Weighted clusters for a compass–Γ-type model on the triangular lattice, Γ = −0.3

Spins 1/2 with Pauli matrices σ = (X, Y, Z) sit on the infinite triangular lattice. Its 2D cell has three sites (A1 to A3), and A2(−1,0) is A2 shifted by (−1,0) cells. Each cell's nine bonds are equivalent, with K = 1: x-bonds A1–A2, A1–A2(−1,0), A1–A2(−1,1); y-bonds A1–A3, A1–A3(−1,0), A1–A3(0,−1); z-bonds A2–A3, A2–A3(0,−1), A2–A3(1,−1).
H = Σ K σᵞᵢσᵞⱼ + Γ Σ (σᵅᵢσᵝⱼ + σᵝᵢσᵅⱼ) counts each bond once, with Γ = −0.3. Here γ is the bond's own axis, and α and β are the other two. Bound the ground-state energy per site, e.

Bounds are rounded outwards (lower ones down, upper ones up). Gaps and percentages come from the printed numbers.

Let k be the mean of ⟨σᵞσᵞ⟩ over the bonds and g that of ⟨σᵅσᵝ + σᵝσᵅ⟩ over the bonds. Then e = 3k − 0.9 g. A symmetry that permutes the bonds' axes permutes X, Y and Z with them, by a rotation that includes time reversal if the permutation is odd. One bond is diagonal in Bell states, with levels −1, −1, 1.6, 0.4. Term by term, e ≥ −3 × 1 = −3.0000.

Any state bounds e from above. These repeat a unit along the given cell vectors, perhaps with commuting or disjoint gates on top, so that interval arithmetic can evaluate them on the infinite lattice.
optimized unit | repeated by | e ≤
three unentangled spins | (1,0) (0,1) | −1.7521
three spins with 9 commuting gates exp(−iθSᶻSᶻ), one a bond, in local axes | (1,0) (0,1) | −1.7863
one 16-site and one 8-site cluster | (2,0) (2,−4) | −1.7776
one 15-site cluster joined by three 4-site and one 3-site gate | (2,−3) (1,1) | −1.7878

For Anderson's cluster bound, spread one cell's total couplings, 9 for k and −2.7 for g, over the matching terms in a cluster, to make an operator W. Averaged over its symmetry copies, ⟨W⟩ = 3e in the ground state, so e ≥ λ/3 for its lowest eigenvalue λ. The weights can be tuned, and other terms added with weights that cancel over equivalent places, since neither changes that average. These are five of 30 clusters tried with tuned weights, each the best trade-off of bound and simplicity in its size range, except IV, picked as a weaker contrast:
I, a triangle with two of its nine neighbours: A1, A2, A3, A1(1,0), A3(0,−1)
II, A1 with its six neighbours: A1, A2, A3, A2(−1,0), A3(−1,0), A3(0,−1), A2(−1,1)
III, a bond with six of its eight neighbours: A1, A2, A3, A3(0,−1), A1(1,0), A2(−1,0), A1(1,−1), A2(−1,1)
IV, a bond with two of its eight neighbours and four further sites: A1, A2, A3(−1,0), A3(1,−1), A1(−1,0), A2(1,0), A1(−1,1), A2(1,−1)
V, A1 with its six neighbours and four further sites: A1, A2, A3, A3(0,−1), A3(−1,0), A2(−1,0), A2(−1,1), A1(0,1), A1(0,−1), A1(−1,0), A1(−1,1)

The table has certified lower bounds on e, with the number of free weights in brackets. The gap is from a row's best bound to the best trial state's energy, relative to that energy's magnitude, 1.7878.
cluster | sites | bonds | equal weights | tuned weights | added pair terms | added four-site terms | gap | seconds
I | 5 | 7 | −1.9720 | −1.9053 (6) | −1.9014 (35) | −1.8984 (86) | 6.2% | 0.7
II | 7 | 12 | −2.0126 | −1.8712 (2) | −1.8703 (12) | −1.8642 (36) | 4.3% | 0.9
III | 8 | 13 | −1.9029 | −1.8696 (6) | −1.8624 (54) | not run | 4.2% | 11
IV | 8 | 7 | −2.7521 | −2.2832 (4) | −2.2111 (40) | not run | 24% | 4
V | 11 | 20 | −1.8753 | −1.8422 (20) | not run | not run | 3.0% | 7
On V, tuned weights close 38% of the gap from −1.8753. The 7 sites of II beat the 8 of IV by 0.3469.

Number the sites of II from 1 to 7. Each row's terms share its weight evenly.
for | terms | equal weight | mean in a ground state of that W | tuned weight
k | 1–2, 1–3, 1–4, 1–5, 1–6, 1–7 | 4.5 | −0.304 | 6.1
k | 2–3, 2–6, 3–7, 4–5, 4–6, 5–7 | 4.5 | −0.892 | 2.9
g | 1–2, 1–3, 1–4, 1–5, 1–6, 1–7 | −1.35 | 0.486 | −1.8
g | 2–3, 2–6, 3–7, 4–5, 4–6, 5–7 | −1.35 | 0.002 | −0.9
Equal weights let k be −0.892 on 2–3 but −0.304 on the equivalent 1–2. Tuning gives these two terms the weights 0.48 and 1.0, and both means become −0.541 in a mixture of the tuned W's lowest states. With these rounded weights, interval Cholesky factorization proves W ≥ −5.6148, so e ≥ −1.8716. The table's −1.8712 comes from a separate certificate, with the weights tuned to seven decimals.

That optimum still tells apart operators that the lattice makes equivalent. Added terms equalize the set below, the best of up to four tried, using two of the ten further free weights.
added terms | mean beforehand | weight
X₁Z₂, X₁Z₄, X₁Z₇, Y₁Z₃, Y₁Z₅, Y₁Z₆ | −0.255 | 0.16
X₁Y₃, X₁Y₅, X₁Y₆, Y₁X₂, Y₁X₄, Y₁X₇ | −0.268 | 0.27
X₂Z₃, X₂Z₆, X₄Z₅, X₄Z₆, Z₃X₇, Z₅X₇, Z₂Y₃, Y₃Z₇, Z₄Y₅, Y₅Z₇, Z₂Y₆, Z₄Y₆ | −0.271 | −0.43
The four earlier weights are now 6.37, 2.63, −2.19, −0.51. With this rounding, W ≥ −5.6117, so e ≥ −1.8706, a gain of 0.001. The table's −1.8703 comes from a separate certificate, with all twelve free weights tuned to seven decimals.

The best lower bound is the table's entry for V with tuned weights, whose certificate isn't printed. So −1.8422 ≤ e ≤ −1.7878, which is 0.0357 to 0.0901 below the unentangled state's −1.7521. Diagonalizing 12 sites with periods (2,−2) (1,1) gives an uncertified −1.8313.
uncertified mean | optimum of cluster V | best trial state | difference × coefficient in e
k | −0.5280 | −0.5023 | 0.0771
g | 0.2868 | 0.3123 | −0.0230
The last column adds up to 0.0541, which differs from cluster V's gap of 0.0544 owing to rounding.

Retuning cluster III, without added terms, at other values of Γ gives these bounds, beside its uncertified means:
Γ | e ≥ | k | g
−0.9 | −2.7029 | −0.02 | 0.98
−0.7 | −2.2344 | −0.52 | 0.33
−0.5 | −2.0443 | −0.53 | 0.31
−0.1 | −1.7199 | −0.55 | 0.22
0.1 | −1.7387 | −0.54 | −0.35
0.5 | −2.2651 | −0.52 | −0.48
Used as a trial state at another Γ, the original ground state has energy e + (3g)(Γ + 0.3), which can't be below that row's bound. Since e ≤ −1.7878, Γ = −0.1 gives g ≥ (−1.7199 + 1.7878)/0.6 ≥ 0.113 and Γ = −0.7 gives g ≤ (−2.2344 + 1.7878)/(−1.2) ≤ 0.373.